Which excitation classes a density-matrix bound needs: methyl azide (CH₃NNN), (8e, 8o)

The model geometry is Cs, with these bond lengths in Å: C–N1 1.43; N1–N2 1.22; N2–N3 1.13; C–H1, C–H2 1.10; C–H3 1.09. Angles: N1–N2–N3 180°, N2–N1–C 122°, H3–C–N1 108°, H1–C–N1 112°. Dihedrals: H1–C–N1–N2 −61°, N2–N1–C–H3 180°. H is the Coulomb Hamiltonian of 8 electrons in the 8 natural orbitals of a ¹A′ CASSCF/cc-pVDZ solution, with 11 inner orbitals (9 a′, 2 a″) kept full. This finite model is defined by its integrals in double precision, and its lower bounds say nothing about the continuum.

Orbitals (Cs labels; main atomic weights):
1 (a′): σ(N1–N2); N1 2p 45%, N2 2p 29%
2 (a′): σ(C–H3); C 2p 43%, H3 1s 42%
3 (a″): mixed; N3 2p 60%, N1 2p 24%
4 (a′): π(N2–N3); N3 2p 50%, N2 2p 40%
5 (a′): π*(N2–N3); N3 2p 49%, N2 2p 41%
6 (a″): π*(N–N); N2 2p 40%, N3 2p 37%
7 (a′): σ*(C–H3); H3 1s 53%, C 2p 27%
8 (a′): σ*(N1–N2); N1 2p 37%, N2 2s 24%, N1 2s 16%

The determinant Φ with occupations |22220000⟩ lies at −202.8783 hartree. E is H's lowest singlet eigenvalue, in millihartree (mEh) from there, and −E will be called the correlation energy. If operators are sorted by whether each index is filled or empty in Φ, which classes tighten the lower bound?

Energy bounds are rounded outwards (lower ones down, upper ones up). The gaps and percentages that follow come from the printed numbers.

⟨H⟩ is linear in the one- and two-electron density matrices (the moments), so its minimum under conditions that every state obeys is a lower bound, here certified in interval arithmetic. The minimizing moments are called the optimum. With annihilators a, occupations n = a†a and their total N, ⟨B†B⟩ ≥ 0 for any linear combination B of monomials aa (D), a†a† (Q) or a†a (G). For aaa (T1) or a†aa (T2), the three-electron terms cancel in ⟨B†B + BB†⟩ ≥ 0. The moments are spin-invariant, and obey the sum rules ⟨X(N − 8)⟩ = ⟨XS_z⟩ = 0 for X = 1 or a†a.

Full CI (924 ¹A′ functions) gives a state Ψ with the leading weights |22220000⟩ 0.919, |22111100⟩ 0.023, |22202000⟩ 0.020, |22020200⟩ 0.019, |20220020⟩ 0.0075, |02220002⟩ 0.0035 and occupations 1.988, 1.982, 1.931, 1.931, 0.071, 0.068, 0.018, 0.011. Ψ proves E ≤ −120.011 and is numerically exact, so a lower bound's gap to that is its own slack. DQG gives E ≥ −127.32 in 0.3 s, a gap of 7.309 mEh, or 6.1% of the correlation energy.

Write o for an annihilator on the filled orbitals 1, 2, 3 and 4, and v for one on the empty 5, 6, 7 and 8. The column Φ has ⟨B†B⟩, or ⟨B†B + BB†⟩, in Φ for a monomial B on distinct spin orbitals. Moments are uncertified. Barring one class of monomials from the B of DQG gives:
class | monomials | Φ | E ≥ without it | factor on the gap
oo (D) | C(8,2) = 28 | 1 | −130.58 | ×1.45
ov (D) | 8×8 = 64 | 0 | −128.14 | ×1.11
vv (D) | C(8,2) = 28 | 0 | −130.68 | ×1.46
o†o† (Q) | C(8,2) = 28 | 0 | −130.73 | ×1.47
o†v† (Q) | 8×8 = 64 | 0 | −127.73 | ×1.06
v†v† (Q) | C(8,2) = 28 | 1 | −130.71 | ×1.46
o†o (G) | 8×8 = 64 | 0 | −207.2 | ×11.9
o†v (G) | 8×8 = 64 | 0 | −429 | ×42.3
v†o (G) | 8×8 = 64 | 1 | −416 | ×40.5
v†v (G) | 8×8 = 64 | 0 | −199.3 | ×10.8

Without vv, the optimum violates D, for example on orbitals 3 [mixed], 6 [π*(N–N)] and 8 [σ*(N1–N2)]. Take B₁ = a₃↓a₃↑, B₂ = a₆↓a₆↑ and B₃ = a₈↓a₈↑.
rounded mean of | Ψ | optimum
B₁†B₁ = n₃↑n₃↓ | 0.954 | 0.952
B₂†B₂ = n₆↑n₆↓ | 0.022 | 0.022
B₃†B₃ = n₈↑n₈↓ | 0.004 | 0.005
B₁†B₂ = a†₃↑a†₃↓a₆↓a₆↑ | −0.142 | −0.154
B₁†B₃ = a†₃↑a†₃↓a₈↓a₈↑ | −0.003 | −0.042
B₂†B₃ = a†₆↑a†₆↓a₈↓a₈↑ | 0.001 | −0.009
For B = B₁ + 4B₂ + 3B₃, the last column gives ⟨B†B⟩ = 0.952 + 16×0.022 + 9×0.005 − 8×0.154 − 6×0.042 − 24×0.009 = −0.351, against 0.212 in Ψ.

Without o†o†, the optimum violates Q, for example on orbitals 1 [σ(N1–N2)], 4 [π(N2–N3)] and 5 [π*(N2–N3)]. Take B₁ = a†₅↑a†₅↓, B₂ = a†₄↑a†₄↓ and B₃ = a†₁↑a†₁↓.
rounded mean of | Ψ | optimum
B₁†B₁ = (1−n₅↑)(1−n₅↓) = 1 − n₅↑ − n₅↓ + n₅↑n₅↓ | 0.952 | 0.952
B₂†B₂ = (1−n₄↑)(1−n₄↓) = 1 − n₄↑ − n₄↓ + n₄↑n₄↓ | 0.022 | 0.022
B₃†B₃ = (1−n₁↑)(1−n₁↓) = 1 − n₁↑ − n₁↓ + n₁↑n₁↓ | 0.005 | 0.006
B₁†B₂ = a₅↓a₅↑a†₄↑a†₄↓ = a†₄↑a†₄↓a₅↓a₅↑ | −0.143 | −0.154
B₁†B₃ = a₅↓a₅↑a†₁↑a†₁↓ = a†₁↑a†₁↓a₅↓a₅↑ | −0.013 | −0.052
B₂†B₃ = a₄↓a₄↑a†₁↑a†₁↓ = a†₁↑a†₁↓a₄↓a₄↑ | 0.002 | −0.005
For B = B₁ + 4B₂ + 3B₃, the last column gives ⟨B†B⟩ = 0.952 + 16×0.022 + 9×0.006 − 8×0.154 − 6×0.052 − 24×0.005 = −0.306, against 0.175 in Ψ.

Without o†v, the optimum violates G, for example on orbitals 3 [mixed], 4 [π(N2–N3)], 5 [π*(N2–N3)] and 6 [π*(N–N)]. Take B₁ = a†₆↑a₃↑, B₂ = a†₄↑a₅↑ and B₃ = a†₄↓a₅↓.
rounded mean of | Ψ | optimum
B₁†B₁ = n₃↑(1−n₆↑) = n₃↑ − n₃↑n₆↑ | 0.965 | 0.860
B₂†B₂ = (1−n₄↑)n₅↑ = n₅↑ − n₄↑n₅↑ | 0.033 | 0.137
B₃†B₃ = (1−n₄↓)n₅↓ = n₅↓ − n₄↓n₅↓ | 0.033 | 0.137
B₁†B₂ = a†₃↑a₆↑a†₄↑a₅↑ = −a†₃↑a†₄↑a₆↑a₅↑ | 0.060 | 0.344
B₁†B₃ = a†₃↑a₆↑a†₄↓a₅↓ = −a†₃↑a†₄↓a₆↑a₅↓ | 0.088 | 0.344
B₂†B₃ = a†₅↑a₄↑a†₄↓a₅↓ = −a†₄↓a†₅↑a₅↓a₄↑ | 0.010 | −0.001
For B = B₁ − B₂ − B₃, the last column gives ⟨B†B⟩ = 0.860 + 0.137 + 0.137 − 2×0.344 − 2×0.344 − 2×0.001 = −0.244, against 0.755 in Ψ.

Now add one three-index class to DQG. An eigenvalue is the least value of a condition's mean square over B with coefficients of norm 1, here at the DQG optimum (– if above −10⁻⁵).
class | monomials | Φ | eigenvalue | E ≥ | gap closed
ooo (T1) | C(8,3) = 56 | 1 | – | −127.32 | 0%
oov (T1) | C(8,2)×8 = 224 | 0 | −0.0034 | −124.74 | 35%
ovv (T1) | 8×C(8,2) = 224 | 0 | −0.0036 | −125.20 | 29%
vvv (T1) | C(8,3) = 56 | 1 | – | −127.32 | 0%
o†oo (T2) | 8×C(8,2) = 224 | 0 | −0.00094 | −127.32 | 0%
o†ov (T2) | 8×8×8 = 512 | 0 | −0.0035 | −124.88 | 33%
o†vv (T2) | 8×C(8,2) = 224 | 1 | – | −127.32 | 0%
v†oo (T2) | 8×C(8,2) = 224 | 1 | – | −127.32 | 0%
v†ov (T2) | 8×8×8 = 512 | 0 | −0.0034 | −125.38 | 27%
v†vv (T2) | 8×C(8,2) = 224 | 0 | −0.00063 | −127.32 | 0%

Within oov, the DQG optimum violates T1, for example on orbitals 3 [mixed], 4 [π(N2–N3)] and 6 [π*(N–N)]. Take B₁ = a₆↓a₄↑a₃↑ and B₂ = a₆↑a₄↓a₃↑ (braces are anticommutators).
rounded mean of | Ψ | DQG
{B₁†, B₁} = n₃↑n₄↑n₆↓ + (1−n₃↑)(1−n₄↑)(1−n₆↓) = 1 − n₃↑ − n₄↑ − n₆↓ + n₃↑n₄↑ + n₃↑n₆↓ + n₄↑n₆↓ | 0.0074 | 0.0064
{B₂†, B₂} = n₃↑n₄↓n₆↑ + (1−n₃↑)(1−n₄↓)(1−n₆↑) | 0.0016 | 0.0012
{B₁†, B₂} = [n₃↑ + (1−n₃↑)]a†₄↑a†₆↓a₆↑a₄↓ = a†₄↑a†₆↓a₆↑a₄↓ | 0.0032 | 0.0049
In the last column the cross term's size exceeds the Cauchy–Schwarz limit √(0.0064×0.0012) = 0.0028. For B = B₁ − B₂, ⟨B†B + BB†⟩ = 0.0064 + 0.0012 − 2×0.0049 = −0.0022, against 0.0026 in Ψ. Alone, this 2×2 block gives E ≥ −127.29, closing 0.4% of the gap.

Two classes in the same B also bring their cross terms. The best six of the 21 pairs within T1 or T2:
pair | their separate shares | E ≥ | gap closed
oov with ovv | 35% and 29% | −123.89 | 47%
o†ov with v†ov | 33% and 27% | −123.94 | 46%
o†oo with v†ov | 0% and 27% | −124.09 | 44%
o†ov with v†oo | 33% and 0% | −124.16 | 43%
o†vv with v†ov | 0% and 27% | −124.16 | 43%
o†ov with v†vv | 33% and 0% | −124.19 | 43%

Across oov and ovv, the DQG optimum violates T1, for example on orbitals 3 [mixed], 4 [π(N2–N3)], 5 [π*(N2–N3)], 6 [π*(N–N)] and 7 [σ*(C–H3)]. Take B₁ = a₆↓a₄↑a₃↑, B₂ = a₇↓a₅↑a₄↑ and B₃ = a₅↑a₄↓a₄↑.
rounded mean of | Ψ | DQG
{B₁†, B₁} = n₃↑n₄↑n₆↓ + (1−n₃↑)(1−n₄↑)(1−n₆↓) = 1 − n₃↑ − n₄↑ − n₆↓ + n₃↑n₄↑ + n₃↑n₆↓ + n₄↑n₆↓ | 0.00743 | 0.00639
{B₂†, B₂} = n₄↑n₅↑n₇↓ + (1−n₄↑)(1−n₅↑)(1−n₇↓) | 0.00129 | 0.00139
{B₃†, B₃} = n₄↑n₄↓n₅↑ + (1−n₄↑)(1−n₄↓)(1−n₅↑) | 0.00126 | 0.00036
{B₁†, B₂} = −[n₄↑ + (1−n₄↑)]a†₃↑a†₆↓a₇↓a₅↑ = −a†₃↑a†₆↓a₇↓a₅↑ | 0.00000 | 0.00103
{B₁†, B₃} = −[n₄↑ + (1−n₄↑)]a†₃↑a†₆↓a₅↑a₄↓ = −a†₃↑a†₆↓a₅↑a₄↓ | 0.00206 | 0.00162
{B₂†, B₃} = −[n₄↑n₅↑ − (1−n₄↑)(1−n₅↑)]a†₇↓a₄↓ = (1 − n₄↑ − n₅↑)a†₇↓a₄↓ | 0.00000 | −0.00046
For B = B₁ − B₂ − 3B₃, the last column gives ⟨B†B + BB†⟩ = 0.00639 + 0.00139 + 9×0.00036 − 2×0.00103 − 6×0.00162 − 6×0.00046 = −0.00352, against 0.00770 in Ψ. Alone, this 3×3 block gains next to nothing.

Across o†ov and v†ov, the DQG optimum violates T2, for example on orbitals 1 [σ(N1–N2)], 3 [mixed], 6 [π*(N–N)] and 7 [σ*(C–H3)]. Take B₁ = a†₁↑a₆↑a₃↑ and B₂ = a†₇↑a₆↑a₃↑.
rounded mean of | Ψ | DQG
{B₁†, B₁} = (1−n₁↑)n₃↑n₆↑ + n₁↑(1−n₃↑)(1−n₆↑) = n₁↑ − n₁↑n₃↑ − n₁↑n₆↑ + n₃↑n₆↑ | 0.00127 | 0.00039
{B₂†, B₂} = n₃↑n₆↑(1−n₇↑) + (1−n₃↑)(1−n₆↑)n₇↑ | 0.00107 | 0.00029
{B₁†, B₂} = −[n₃↑n₆↑ − (1−n₃↑)(1−n₆↑)]a†₇↑a₁↑ = (1 − n₃↑ − n₆↑)a†₇↑a₁↑ | 0.00000 | 0.00071
In the last column the cross term's size exceeds the Cauchy–Schwarz limit √(0.00039×0.00029) = 0.00034. For B = B₁ − B₂, ⟨B†B + BB†⟩ = 0.00039 + 0.00029 − 2×0.00071 = −0.00074, against 0.00234 in Ψ. Alone, this 2×2 block gains next to nothing.

From the best pair, classes are added according to the eigenvalue that they expose at the last optimum.
added | eigenvalue | spin-adapted operators | E ≥ | gap over −E | DQG gap closed | seconds
oov, ovv | −0.0046 | 176 | −123.89 | 3.2% | 47% | 0.5
ooo | −0.00078 | 200 | −123.42 | 2.8% | 53% | 0.6
vvv | −0.00023 | 224 | −123.24 | 2.7% | 56% | 0.6
o†vv, v†ov | −0.00078 | 504 | −123.00 | 2.5% | 59% | 0.8
o†oo | −0.0021 | 592 | −121.916 | 1.6% | 74% | 1.2
o†ov | −0.0029 | 784 | −121.388 | 1.1% | 81% | 2.7
v†vv | −0.00038 | 872 | −121.157 | 0.95% | 84% | 3.5
v†oo | −0.00012 | 960 | −120.996 | 0.82% | 87% | 4.2

With 18% of the operators, oov and ovv bring 54% of what all of T1 and T2 bring.